Blume–Emery–Griffiths model on the honeycomb bilayer, with J₁, J₁′, J₂, K₁ and D

The infinite honeycomb bilayer consists of the integer points (x, y, z) with z = 0 or 1 and x − y not divisible by 3, with metric R² = x² + xy + y² + z². Each site has a spin S = 0 or ±1, and H = Σ J SᵢSⱼ + Σ K Sᵢ²Sⱼ² + Σ D Sᵢ², counting each pair once, with couplings labelled by symmetry class.

class | R² | example | pairs per site
1 | 1 | (1,0,0) to (0,1,0), Δz = 0 | 3/2
1′ | 1 | (1,0,0) to (1,0,1), Δz = ±1 | 1/2
2 | 2 | (0,1,0) to (1,0,1) | 3/2

Bound the ground-state energy per site, E₀, for (J₁, J₁′, J₂, K₁, D) = (6, −4, −3, 5, 4), (−4, 2, −1, 1, 4) and (3, −3, 1, 2, 1).

With spatial averages Q = ⟨S²⟩, C = ⟨SᵢSⱼ⟩ and X = ⟨Sᵢ²Sⱼ²⟩, the energy per site is E = (3/2)J₁C₁ + (1/2)J₁′C₁′ + (3/2)J₂C₂ + (3/2)K₁X₁ + DQ. An inequality that holds in every state of a small cluster can be averaged over all the cluster's symmetry images. That makes it a linear constraint on these moments in any configuration, periodic or not. Below, a, b, c, … are the values on a cluster's sites, in order, and brackets give the classes of their pairs. Each step adds a constraint that the last optimum violates, and minimizes E again. The steps were picked from a wider search, with the final certificate known.

For (6, −4, −3, 5, 4), E = 4Q + 9C₁ − 2C₁′ − (9/2)C₂ + (15/2)X₁. Term by term, E ≥ −31/2 at the moments (Q, C₁, C₁′, C₂, X₁) = (0, −1, 1, 1, 0).
On the pair a (0,1,0), b (1,0,1) [in class 2], the integer N = a−b has ⟨N⟩ = 0 and ⟨N²⟩ = 2Q − 2C₂, so N(N−1) ≥ 0 gives L₁ = Q − C₂ ≥ 0. It was −1 at the last optimum; now linear programming gives E ≥ −23/2 at (1, −1, 1, 1, 0).
On (1,0,0), (0,1,0) [in class 1], ab + a²b² ≥ 0 in all 3² states, so L₂ = C₁ + X₁ ≥ 0. It was −1; now E ≥ −4 at (1, −1, 1, 1, 1).
On the right triangle a (1,0,0), b (0,1,0), c (1,0,1) [ab in class 1; ac in 1′; bc in 2], (a+2b−3c)(a+2b−3c−1) ≥ 0 gives L₃ = 7Q + 2C₁ − 3C₁′ − 6C₂ ≥ 0. It was −4; now E ≥ −4/3 at (1, −1, −1/3, 1, 1).
On the sites of L₃, b² + c² + ab − ac − 2bc ≥ 0 in all 3³ states, so L₄ = 2Q + C₁ − C₁′ − 2C₂ ≥ 0. It was −2/3; now E ≥ −1/2 at (1, 0, 0, 1, 0).
On the sites of L₂, −a² − b² + a²b² ≥ −1 in all 3² states, so L₅ = 1 − 2Q + X₁ ≥ 0. It was −1; now E ≥ −1/4 at (1/2, 0, 0, 1/2, 0).
The certificate is E + 1/4 = (1/2)L₁ + 7L₂ + 2L₄ + (1/4)L₅ + (1/4)X₁, in which no term is negative. From above, a search of periodic cells suggests S = +1 where x − y + z ≡ 0, 1 mod 3; otherwise S = 0 (4-site cell). Per cell SᵢSⱼ sums to 0 over 6, 0 over 2 and 3 over 6 pairs, which matches the optimum, so E₀ = −1/4.
Relative to the ordering energy (a uniformly random configuration’s energy minus this one’s), 6 + 1/4 = 25/4, the gap went 244%, 180%, 60%, 17%, 4.0%, 0, and dropping one constraint reopens it to 4.0% (L₁), 112% (L₂), 17% (L₄) or 4.0% (L₅). For general couplings the multipliers are (2J₁′ − 3J₂)/2 on L₁, (3J₁ + J₁′)/2 on L₂, −J₁′/2 on L₄, (−3J₂ − 2D)/4 on L₅ and (3J₂ + 6K₁ + 2D − 6J₁ − 2J₁′)/4 on X₁. Varying D alone, the proof holds for 7/2 ≤ D ≤ 9/2. Below 7/2 the structure is beaten by S = −1 where x − y + z ≡ 2 mod 3; otherwise S = +1 (4-site cell), with moments (1, −1, −1, 1, 1). Above 9/2 it is beaten by S = 0 everywhere, with moments (0, 0, 0, 0, 0).

For (−4, 2, −1, 1, 4), E = 4Q − 6C₁ + C₁′ − (3/2)C₂ + (3/2)X₁. With L₁ to L₅, E ≥ −7 at (0, 1, −1, 0, 0).
On the sites of L₂, (b−a)(b−a−1) ≥ 0 gives L₆ = Q − C₁ ≥ 0. It was −1; now E ≥ −3 at (1, 1, −1, 1, 1).
On the sites of L₃, (3b−2a−c)(3b−2a−c−1) ≥ 0 gives L₇ = 7Q − 6C₁ + 2C₁′ − 3C₂ ≥ 0. It was −4; now E ≥ −5/4 at (1/2, 1/2, −1, −1/2, 0).
On the sites of L₂, −ab + a²b² ≥ 0 in all 3² states, so L₈ = −C₁ + X₁ ≥ 0. It was −1/2; now E ≥ −1 at (1, 1, −1, −1/3, 1).
The certificate is E + 1 = (1/2)L₆ + (1/2)L₇ + (3/2)L₈ + (1 − C₁). Take S = −1 everywhere. Per cell SᵢSⱼ sums to 6 over 6, 2 over 2 and 6 over 6 pairs, and the moments are (1, 1, 1, 1, 1), so E₀ = −1.
Relative to the ordering energy, 10/3 + 1 = 13/3, the gap went 138%, 46%, 5.8%, 0, and dropping one constraint reopens it to 9.9% (L₆), 46% (L₇) or 5.8% (L₈).

For (3, −3, 1, 2, 1), E = Q + (9/2)C₁ − (3/2)C₁′ + (3/2)C₂ + 3X₁. With L₁ to L₈, E ≥ −9/2 at (0, −1, 1, −1, 1).
On (1,0,0), (1,0,1) [in class 1′], (a−b)(a−b−1) ≥ 0 gives L₉ = Q − C₁′ ≥ 0. It was −1; now E ≥ −7/2 at (1, −1, 1, −1, 1).
The certificate is E + 7/2 = 3L₂ + L₉ + (3/2)(1 + C₁) + (1/2)(1 − C₁′) + (3/2)(1 + C₂). Take S = −1 where x − y ≡ 2 mod 3; otherwise S = +1 (4-site cell). Per cell SᵢSⱼ sums to −6 over 6, 2 over 2 and −6 over 6 pairs, which matches the optimum, so E₀ = −7/2.
Relative to the ordering energy, 2 + 7/2 = 11/2, the gap went 18%, 0, and dropping one constraint reopens it to 50% (L₂) or 18% (L₉). As X₁ = 1 + L₂ − (1 + C₁), and X₁ ≤ 1 always, any configuration within ε of E₀ has 1 − (2/3)ε ≤ X₁ ≤ 1.

The searches whose results were kept took 0.2 s.